Extinction rate of a population with threshold infection, coalescence and death by isolation

Each site of an infinite chain is empty (0) or holds a particle (1). Strings of adjacent sites change as follows:
1 → 0 at rate 1
100 → 110, 001 → 011 and 101 → 111 at rate 0.75 each
11 → 10 and 11 → 01 at rate 1 each
010 → 000 at rate 2
Bound the gap α above the empty state: the supremum of the rates at which the mean particle number decays exponentially from every finite start.

Bounds are rounded outwards (lower ones down, upper ones up). Percentages come from the printed bounds.

Let [w] count the occurrences of a pattern w, with * for any site, and let a prime denote the expected rate of change. Empty sites can be eliminated, as in [10] = [1] − [11]. Then
[1]′ = −1.5[1] + 0.5[11] − 0.75[1*1] − 1.25[111]
[11]′ = 1.5[1] − 5.5[11] − 2[111]
[1*1]′ = 1.5[11] − 6[1*1] + 0.5[111] + 1.5[1**1] − 0.5[1*11] − 0.5[11*1] − 2.5[1111]
[111]′ = 1.5[11] + 0.75[1*1] − 9.25[111] − 2[1111]

Lower bounds. These equations need not close. It is enough to find a combination F, at least a multiple of the particle number, with F′ ≤ −γF in every finite configuration; then α ≥ γ.
- F = [1] has F′ = −1.5[1] + 0.5[11] − 0.75[1*1] − 1.25[111]. On the configurations 1, 11, 101, 111, 1001, 1011, 1101, 1111, −F′/F is 1.50, 1.25, 1.88, 1.83, 1.50, 1.58, 1.58, 2.13. In general −F′ − 1.25F = 0.25[010] + 0.75[101] + 1.75[111] ≥ 0, so α ≥ 1.25.
- F = 8[1] + [11] has F′ = −10.5[1] − 1.5[11] − 6[1*1] − 12[111]. On the configurations 1, 11, 101, 111, 1001, 1011, 1101, 1111, −F′/F is 1.31, 1.32, 1.69, 2.02, 1.31, 1.56, 1.56, 2.36. In general −F′ − 1.31F = 0.02[1] + 0.19[11] + 6[101] + 18[111] ≥ 0, so α ≥ 1.31.
- F = 50[1] + [11] − 9[1*1] − 5[111] = 37[1] + 4[01] + 9[001] + 14[011] has F′ = −73.5[1] − 1.5[11] + 12.75[1*1] − 22.75[111] − 13.5[1**1] + 4.5[1*11] + 4.5[11*1] + 32.5[1111]. On the configurations 1, 11, 101, 111, 1001, 1011, 1101, 1111, −F′/F is 1.47, 1.47, 1.48, 1.69, 1.61, 1.54, 1.54, 1.66. In general −F′ − 1.47F = 0.03[11] + 0.48[101] + 2.58[111] + 28[0111] + 13.5[1001] + 9[1011] + 9[1101] ≥ 0, so α ≥ 1.47.

Upper bounds. Ending the process once its particles span more than 3 sites only speeds the decay. The shapes 1, 11, 101, 111 then have the generator G = [[−4.5,1.5,0,0], [4,−5.5,0,1.5], [6,0,−8.25,0.75], [0,4,3,−8.5]]. The vector f = (16, 28, 18, 25) has −Gf = (30, 52.5, 33.75, 46.5) ≤ 1.88f, so α ≤ 1.88. Widths 2, 4, 6, 9, 12 with f optimized give 2.50, 1.66, 1.540, 1.5189, 1.51755 (the last in 4 s).

An F with F′ ≥ −γF likewise gives α ≤ γ. Linear programs over the patterns up to each length, verified in integers, give:
length | α ≥ | α ≤ | seconds
1 | 1.25 | 3.00 | 0.2
2 | 1.32 | 2.48 | 0.2
3 | 1.473 | 1.75 | 0.2
4 | 1.5154 | 1.597 | 0.3
5 | 1.51714 | 1.547 | 0.4
6 | 1.51741 | 1.529 | 0.7
8 | 1.51745 | 1.5192 | 12

So 1.51745 ≤ α ≤ 1.51755, a width of 0.0066% of the upper bound. Counts of single sites reach 82% of the upper bound.